Quantum energy of scalar vibrations on a three-dimensional net with coordination 5, 6 and 7 at T = 1/8

The infinite net has sites A, B and C in each cell (r₁,r₂,r₃). The bonds are A–A(0,0,1), A–B, A–B(1,0,0), A–B(1,−1,0), A–C(0,0,−1), A–C(0,−1,−1), B–C, B–C(−1,0,0), B–C(0,−1,0) and their translates, where a bare letter means cell 0. Each site has one displacement u, with mass 1 and a pinning energy (1/2)u². Bonds have energy ½κ(u − u′)², with κ = 1 on every bond. With ħ and Boltzmann's constant 1, bound W, the excess of the quantum over the classical mean energy per mode.

Bounds are rounded outwards (lower ones down, upper ones up), and the gaps between them come from the printed numbers. The factor by which the site weights grow is rounded up to a multiple of 1/2.

W is the mean of g = T(y coth y − 1), y = 4√x, over the eigenvalues x = ω² of D, the matrix of force constants. As a sum of 2Tx/(x + ν²) over Matsubara frequencies ν, g(x) has derivatives of alternating sign. The absolute entries of D map the site weights (5, 4, 3) to (68, 52, 40), at most 14 times as much, so x ≤ 14, and pinning gives x ≥ 1.

Summing the squares in a row of Dᵏ gives the diagonal of D²ᵏ.
At A, D²: 8² + 7×1² = 71; D⁴: 71² + 2×16² + 3×15² + 2×14² + 3×3² + 5×2² + 16×1² = 6683.
At B, D²: 7² + 6×1² = 55; D⁴: 55² + 3×15² + 3×13² + 3² + 9×2² + 9×1² = 4261; D⁶: 469² + 3×185² + 3×141² + 65² + 2×44² + 7×42² + 3×23² + 6×21² + 2×7² + 4×6² + 6×4² + 9×3² + 15×2² + 13×1² = 407449.
At C, D²: 6² + 5×1² = 41; D⁴: 41² + 2×14² + 3×13² + 2×3² + 4×2² + 13×1² = 2627; D⁶: 313² + 2×163² + 3×141² + 2×64² + 2×42² + 2×39² + 2×22² + 7×21² + 4×19² + 5×6² + 5² + 4² + 16×3² + 8×2² + 17×1² = 231425.

For k = 0, 1, …, the moments mₖ = ⟨xᵏ⟩ begin 1, 7, 167/3, 485, 13571/3, 133381/3, 1365671/3, 14443429/3. The means of (14 − x)xᵏ begin 7, 127/3, 883/3, 6799/3, 18871, 167221. Those of (x − 1)xᵏ begin 6, 146/3, 1288/3, 12116/3, 119810/3, 1232290/3, and with both factors 106/3, 252, 1972, 49814/3.

A Gauss, Radau or Lobatto rule replaces the spectrum by a few weighted nodes with the same moments up to order K, fixing none, one or both ends of x's range as nodes. The others are the roots of a polynomial that is orthogonal under the weight which vanishes at those ends. The rule integrates a Hermite interpolant of g, whose remainder has one sign, so rules with a node at 1 give lower bounds and the others upper bounds.
K = 1: Lobatto gives (7/13) g(1) + (6/13) g(14) ≈ 0.2021 + 0.8058, so W ≥ 1.007.
   Gauss gives g(7), so W ≤ 1.198.
K = 2: Radau gives (5/32) g(1) + (27/32) g(73/9) ≈ 0.0586 + 1.0960, so W ≥ 1.154.
   Radau gives (147/167) g(127/21) + (20/167) g(14) ≈ 0.9723 + 0.2091, so W ≤ 1.182.
K = 3: Lobatto gives 0.09523 g(1) + 0.8390 g(378/53) + (467/7098) g(14) ≈ 0.0357 + 1.0154 + 0.1149, so W ≥ 1.1660.
   Gauss, from the roots of 30x² − 429x + 1333, gives 0.5290 g(4.564) + 0.47100 g(9.7363) ≈ 0.4989 + 0.6760, so W ≤ 1.1749.
K = 4: Radau, from the roots of 467x² − 7510x + 27498, gives 0.04519 g(1) + 0.627796 g(5.63852) + 0.32701 g(10.443) ≈ 0.01696 + 0.66689 + 0.48750, so W ≥ 1.1713.
   Radau, from the roots of 1207x² − 15319x + 41892, gives 0.393764 g(3.98732) + 0.57735 g(8.7045) + 0.028886 g(14) ≈ 0.34392 + 0.77952 + 0.05043, so W ≤ 1.1739.
K = 5: Lobatto, from the roots of 13890x² − 201947x + 665082, gives 0.031409 g(1) + 0.518047 g(5.04157) + 0.43327 g(9.4974) + 0.017278 g(14) ≈ 0.01179 + 0.51684 + 0.61346 + 0.03016, so W ≥ 1.1722.
   Gauss, from the roots of 2773x³ − 59493x² + 381281x − 702095, gives 0.22514 g(3.2040) + 0.57965 g(7.0648) + 0.19521 g(11.186) ≈ 0.1734 + 0.6979 + 0.3020, so W ≤ 1.1733.
K = 6: Radau, from the roots of 188767x³ − 4436049x² + 32165159x − 70532393, gives 0.0179363 g(1) + 0.334176 g(4.1412) + 0.504720 g(7.81795) + 0.143168 g(11.541) ≈ 0.00673 + 0.29825 + 0.64252 + 0.22529, so W ≥ 1.17279.
   Radau, from the roots of 584323x³ − 11538201x² + 67675517x − 113303393, gives 0.169937 g(2.88905) + 0.545880 g(6.44765) + 0.275500 g(10.4096) + 0.00868334 g(14) ≈ 0.12318 + 0.62482 + 0.41000 + 0.01516, so W ≤ 1.17316.

Gaps are relative to the last row's midpoint, W ≈ 1.17, and some odd K are skipped.
K | W ≥ | W ≤ | gap/W
6 | 1.17279 | 1.17316 | 0.032%
7 | 1.17291 | 1.17308 | 0.015%
8 | 1.172978 | 1.173049 | 0.0061%
10 | 1.173012 | 1.173027 | 0.0013%
12 | 1.1730186 | 1.1730218 | 0.00027%
14 | 1.17301998 | 1.17302069 | 6.1×10⁻⁵%
These rules and 16 exact moments took 0.1 s. The Wigner–Kirkwood series begins with about 4.667 − 39.59 + 525.5 − 7843 ≈ −7352, with growing terms. At K = 8, knowing only x ≤ 28 gives W ≤ 1.173064, and having no ceiling W ≤ 1.173075, which multiply the gap by 1.2 and 1.4. A floor of 0 in place of 1 gives W ≥ 1.172820, which multiplies it by 3.2.

The derivatives of √x and ln x alternate too, so the K = 14 rules put the zero-point energy per mode at 1.29801845 ≤ ⟨ω⟩/2 ≤ 1.29801932. Applied to T ln(2 sinh y), which includes the classical T ln(ω/T), they give the whole free energy per mode, 1.29801829 ≤ f ≤ 1.29801919.